Closed walks for free fermions on an infinite kagome strip

Each site has one fermion mode, and the number of particles is free. H is the sum of h over all shifts of the site numbers by multiples of 5. Enclose the ground-state energy per cell, e₀, for
  (a) h = (−c₁†c₂ − 2c₁†c₃ − 2c₂†c₃ − 2c₂†c₆ − 2c₃†c₄ − 2c₃†c₅ − c₄†c₅ − 2c₅†c₉ + h.c.)
  (b) h = (−c₁†c₂ − c₁†c₃ − c₂†c₃ − c₂†c₆ − c₃†c₄ − c₃†c₅ − c₄†c₅ − c₅†c₉ + h.c.) + c₁†c₁ + 2c₂†c₂ + c₄†c₄ + 2c₅†c₅
  (c) h = (−c₁†c₂ − c₁†c₃ − c₂†c₃ + c₂†c₆ − c₃†c₄ − c₃†c₅ − c₄†c₅ + c₅†c₉ + h.c.)

Bounds, including intermediate ones, are rounded outwards (lower ones down, upper ones up). Percentages come from the rounded numbers as printed.

(a) Let T be the one-particle matrix, with traces per cell. Filling its negative levels gives e₀ = (tr T − S)/2, with S = tr |T|. S is bounded through the traces of powers of T, which are sums over closed walks. Here tr T = 0. Applied to each site's unit vector, T, T² and T³ give the nonzero amplitudes (with × marking repeats)
  site 1 (and 2, 4, 5, in another order): {−2 ×2, −1}, {2 ×3, 4 ×4, 9}, {−42, −28, −17, −16, −8 ×7, −4 ×3, −2}
  site 3: {−2 ×4}, {2 ×4, 4 ×4, 16}, {−42 ×4, −16 ×3, −4 ×8}
Their squared norms add up to tr T² = 4·9 + 16 = 52, tr T⁴ = 4·157 + 336 = 964 and tr T⁶ = 4·3593 + 7952 = 22324. By Hölder's inequality, √((tr T²)³/tr T⁴) ≤ S ≤ √(n tr T²) for n sites. That is √(52³/964) ≤ S ≤ √(5·52), or 12.0772 ≤ S ≤ 16.1246.

By the rows' sums of absolute values, every level has a size x between 0 and 8. Sum over the levels a polynomial that is nonnegative there, and whose only odd power is x:
  (x − 3)²(8 − x)(x + 14) = −x⁴ + 139x² − 726x + 1008, so S ≤ (−964 + 139·52 + 1008·5)/726 = 1884/121 ≤ 15.5703
  (x² − 7x + 10)²(x² + 14x + 59) = x⁶ − 68x⁴ + 2211x² − 6860x + 5900, so S ≤ (22324 − 68·964 + 2211·52 + 5900·5)/6860 ≤ 14.7587
  x(x − 4)²(8 − x)(x² + 16x + 72) = −x⁶ + 104x⁴ − 3712x² + 9216x, so S ≥ (22324 − 104·964 + 3712·52)/9216 = 3197/256 ≥ 12.4882
Finally, e₀ = −S/2.

Hence −7.3794 ≤ e₀ ≤ −6.2441, a gap of 18% of the upper bound's depth below the spectrum's mean (at 0). A grid of wavevectors gives −7.134 (uncertified).

(b) Here tr T = 6. Applied to each site's unit vector, T, T² and T³ give the nonzero amplitudes
  site 1 (and 4): {−1 ×3, 1}, {−3, −2, 1 ×5, 4}, {−12, −9, −4, −2, −1 ×5, 1, 2, 3 ×2, 9}
  site 2 (and 5): {−1 ×3, 2}, {−3, −2, −1, 1 ×5, 7}, {−12, −9, −7, −2, −1 ×5, 1, 2 ×2, 4 ×2, 20}
  site 3: {−1 ×4}, {−1 ×2, 1 ×4, 4}, {−7 ×2, −4 ×2, −2 ×2, −1 ×4, 2 ×5}
So tr T² = 2·4 + 2·7 + 4 = 26, tr T⁴ = 2·34 + 2·68 + 22 = 226 and tr T⁶ = 2·354 + 2·724 + 162 = 2318. By Hölder's inequality, √(26³/226) ≤ S ≤ √(5·26), or 8.8187 ≤ S ≤ 11.4018.

Now x ≤ 5:
  (x − 2)²(5 − x)(x + 9) = −x⁴ + 57x² − 196x + 180, so S ≤ (−226 + 57·26 + 180·5)/196 = 11
  (x² − 5x + 5)²(x² + 10x + 30) = x⁶ − 35x⁴ + 575x² − 1250x + 750, so S ≤ (2318 − 35·226 + 575·26 + 750·5)/1250 = 10.4864
  x(x − 3)²(5 − x)(11x² + 121x + 384) = −11x⁶ + 518x⁴ − 9531x² + 17280x, so S ≥ (11·2318 − 518·226 + 9531·26)/17280 ≥ 9.0414
Finally, e₀ = (6 − S)/2.

Hence −2.2432 ≤ e₀ ≤ −1.5207, a gap of 16% of the upper bound's depth below the spectrum's mean (at 3). A grid of wavevectors gives −2.059.

(c) Here tr T = 0. Applied to each site's unit vector, T, T² and T³ give the nonzero amplitudes
  site 1 (and 2, 4, 5): {−1 ×2, 1}, {−1 ×3, 1 ×4, 3}, {−6, −5, −2 ×3, −1, 1 ×7, 2, 5}
  site 3: {−1 ×4}, {−1 ×4, 1 ×4, 4}, {−6 ×4, −4, 1 ×8, 2 ×2}
So tr T² = 4·3 + 4 = 16, tr T⁴ = 4·16 + 24 = 88 and tr T⁶ = 4·110 + 176 = 616. By Hölder's inequality, √(16³/88) ≤ S ≤ √(5·16), or 6.8224 ≤ S ≤ 8.9443.

Now x ≤ 4:
  (2x − 3)²(4 − x)(x + 7) = −4x⁴ + 139x² − 363x + 252, so S ≤ (−4·88 + 139·16 + 252·5)/363 = 1044/121 ≤ 8.6281
  (x² − 4x + 3)²(x² + 8x + 19) = x⁶ − 23x⁴ + 235x² − 384x + 171, so S ≤ (616 − 23·88 + 235·16 + 171·5)/384 = 1069/128 ≤ 8.3516
  x(x − 2)²(4 − x)(x² + 8x + 18) = −x⁶ + 26x⁴ − 232x² + 288x, so S ≥ (616 − 26·88 + 232·16)/288 = 85/12 ≥ 7.0833
Finally, e₀ = −S/2.

Hence −4.1758 ≤ e₀ ≤ −3.5416, a gap of 18% of the upper bound's depth below the spectrum's mean (at 0). A grid of wavevectors gives −3.951.